Closed-form bounds for a benzenoid C₂₈H₁₆ hydrocarbon of seven rings in the Hubbard model

The molecule is C₂₈H₁₆, with the SMILES c1ccc2c(c1)ccc1ccc3c4cccc5ccc6cccc(c6c54)c3c12. Its 28 carbons, numbered in that order, have one π orbital each, and the 34 bonds are 1–2–3–4–5–6, 7–8–…–26, 27–28, 1–6, 4–28, 5–7, 9–28, 12–27, 13–26, 17–26, 20–25 and 24–27. The Hamiltonian is H = −t Σ hᵢⱼ + U Σ nᵢ↑nᵢ↓, where hᵢⱼ = Σσ (c†ᵢσ cⱼσ + h.c.) hops along a bond. Here t = 1 and U = 3, so energies are in units of t.

We bracket E₀, the lowest energy of this finite lattice model with 28 π electrons, from the bond graph and its spectrum. Working figures are rounded, while bounds come from interval arithmetic.

Bounds are rounded outwards (lower ones down, upper ones up), and working figures to the nearest. Gaps and percentages come from the printed bounds, and a percentage after “at least” is rounded down.

The graph is bipartite, with the 14 atoms 1, 3, 5, 8, 10, 12, 14, 16, 18, 20, 22, 24, 26 and 28 on one sublattice and 14 on the other, so by Lieb's theorem the ground state has spin 0. Its adjacency matrix A has no zero eigenvalues, and the eigenvalues are ±x, where y = x² solves y¹⁴ − 34y¹³ + 509y¹² − … + 784 = 0. So x = 2.6335, 2.3862, 2.0359, 2.0037, 1.7162, 1.4142 (twice), 1.3206, 1.1738, 1.0874, 0.9127, 0.7243, 0.6324 and 0.4515. Dropping the repulsion gives E₀ ≥ −2Σx ≥ −39.814.

At half filling the repulsion equals 1.5Σ(nᵢ − 1)². Give each atom all of its repulsion and half of each hop. Its d neighbours act as one orbital with hopping √d/2, so that star's lowest energy is 0.75 − √(0.5625 + d). With 16 of degree 2 and 12 of degree 3, E₀ ≥ −16×0.8508 − 12×1.1375 = −27.2628.

Langer and Mattis's bound splits H − 21 by spin, into two copies of Tσ + 0.75Σsᵢ(nᵢσ − ½), where Tσ is one spin's hopping and sᵢ = 2nᵢ,−σ − 1 = ±1 is conserved. With s the diagonal matrix of those signs, each is at least −½tr√(A² + 0.5625 − 0.75(As + sA)). Changing sign on one sublattice reverses only the last term, so by concavity it can be dropped:
E₀ ≥ 21 − tr√(A² + 0.5625) ≈ 21 − 2(2.7382 + 2.5013 + 2.1697 + 2.1395 + 1.8729 + 2×1.6008 + 1.5187 + 1.3929 + 1.3210 + 1.1813 + 1.0426 + 0.9810 + 0.8754) = −24.8722, and the certified bound is E₀ ≥ −24.873.

For upper bounds, let the two spins fill the negative levels of −A with opposite staggered potentials ±Δ. At Δ = 0.8, with ω = √(x² + Δ²), each eigenvalue ±x contributes −x²/ω to the hopping energy and Δ/ω to the total staggered moment.

x | eigenvalues | ω | x²/ω | Δ/ω
2.6335 | 2 | 2.7523 | 2.5198 | 0.2907
2.3862 | 2 | 2.5167 | 2.2625 | 0.3179
2.0359 | 2 | 2.1874 | 1.8949 | 0.3657
2.0037 | 2 | 2.1575 | 1.8609 | 0.3708
1.7162 | 2 | 1.8935 | 1.5555 | 0.4225
1.4142 | 4 | 1.6248 | 1.2309 | 0.4924
1.3206 | 2 | 1.5440 | 1.1295 | 0.5181
1.1738 | 2 | 1.4205 | 0.9699 | 0.5632
1.0874 | 2 | 1.3500 | 0.8759 | 0.5926
0.9127 | 2 | 1.2137 | 0.6863 | 0.6591
0.7243 | 2 | 1.0792 | 0.4861 | 0.7413
0.6324 | 2 | 1.0198 | 0.3922 | 0.7845
0.4515 | 2 | 0.9186 | 0.2219 | 0.8709

The hopping energy is −34.6344, and the moment per atom is m = 0.53444. Each atom's double occupancy is (1 − mᵢ²)/4, and uneven moments only lower the total, so this spin-density wave's repulsion is at most 21(1 − m²) ≈ 15.0019, and E₀ ≤ −19.632. A self-consistent unrestricted determinant reaches −19.679, with |n↑ − n↓| = 0.60 (16, 21), 0.59 (6, 7, 8, 10, 14, 18, 19, 23), 0.58 (3, 11), 0.57 (2), 0.56 (1, 15, 22), 0.48 (27, 28), 0.47 (4, 12, 13, 24) and 0.46 (5, 9, 17, 20, 25, 26) on the atoms in brackets.

The free determinant Φ can also be mixed with Σ(nᵢ↑ − ½)(nᵢ↓ − ½)Φ. Φ's bond orders pᵢⱼ = (sign A)ᵢⱼ run from 0.436 on 12–13 to 0.776 on 18–19. Before rounding, they have Σp⁴ = 4.6490 over all pairs and Σp³ = 7.2798 over bonds. By Wick's theorem the new state has norm² v = (28 + 2×4.6490)/16 = 2.3311, and lies (39.8132 + 2×7.2798)/(4v) = 5.8312 above Φ. This two-state mixture has about −18.8132 + 2.9156 − √(2.9156² + 9v), and gives E₀ ≤ −21.327.

A product of singlets puts the six-electron ground state on the hexagons {1, 2, 3, 4, 5, 6}, {9, 10, 11, 12, 27, 28}, {13, 14, 15, 16, 17, 26} and {20, 21, 22, 23, 24, 25} (at most −4.4333 each) and the two-electron one on 7–8 and 18–19 (1.5 − √6.25 = −1.0000 each). The other eight bonds average to zero, so E₀ ≤ −19.733.

With the two-state mixture, −24.873 ≤ E₀ ≤ −21.327, a gap of 17% of that state's binding energy from separate atoms. A matrix-product state of bond dimension 200 reaches −22.742, so at least 39% of that gap is on the upper side. Redoing the closed-form constructions at other U, with Δ retuned (to 0, the free determinant, for U ≤ 2), gives:

U | E₀ ≥ | ≤ spin-density wave | ≤ two-state mixture | ≤ product of singlets | gap to the best of these
0.5 | −36.509 | −36.313 | −36.411 | −32.631 | 0.27%
1 | −33.581 | −32.813 | −33.189 | −29.527 | 1.2%
2 | −28.707 | −25.813 | −27.119 | −24.109 | 5.9%
4 | −21.815 | −15.565 | −15.665 | −16.331 | 34%
8 | −14.211 | −8.294 | 6.545 | −9.136 | 56%
16 | −8.032 | −4.223 | 50.500 | −4.733 | 70%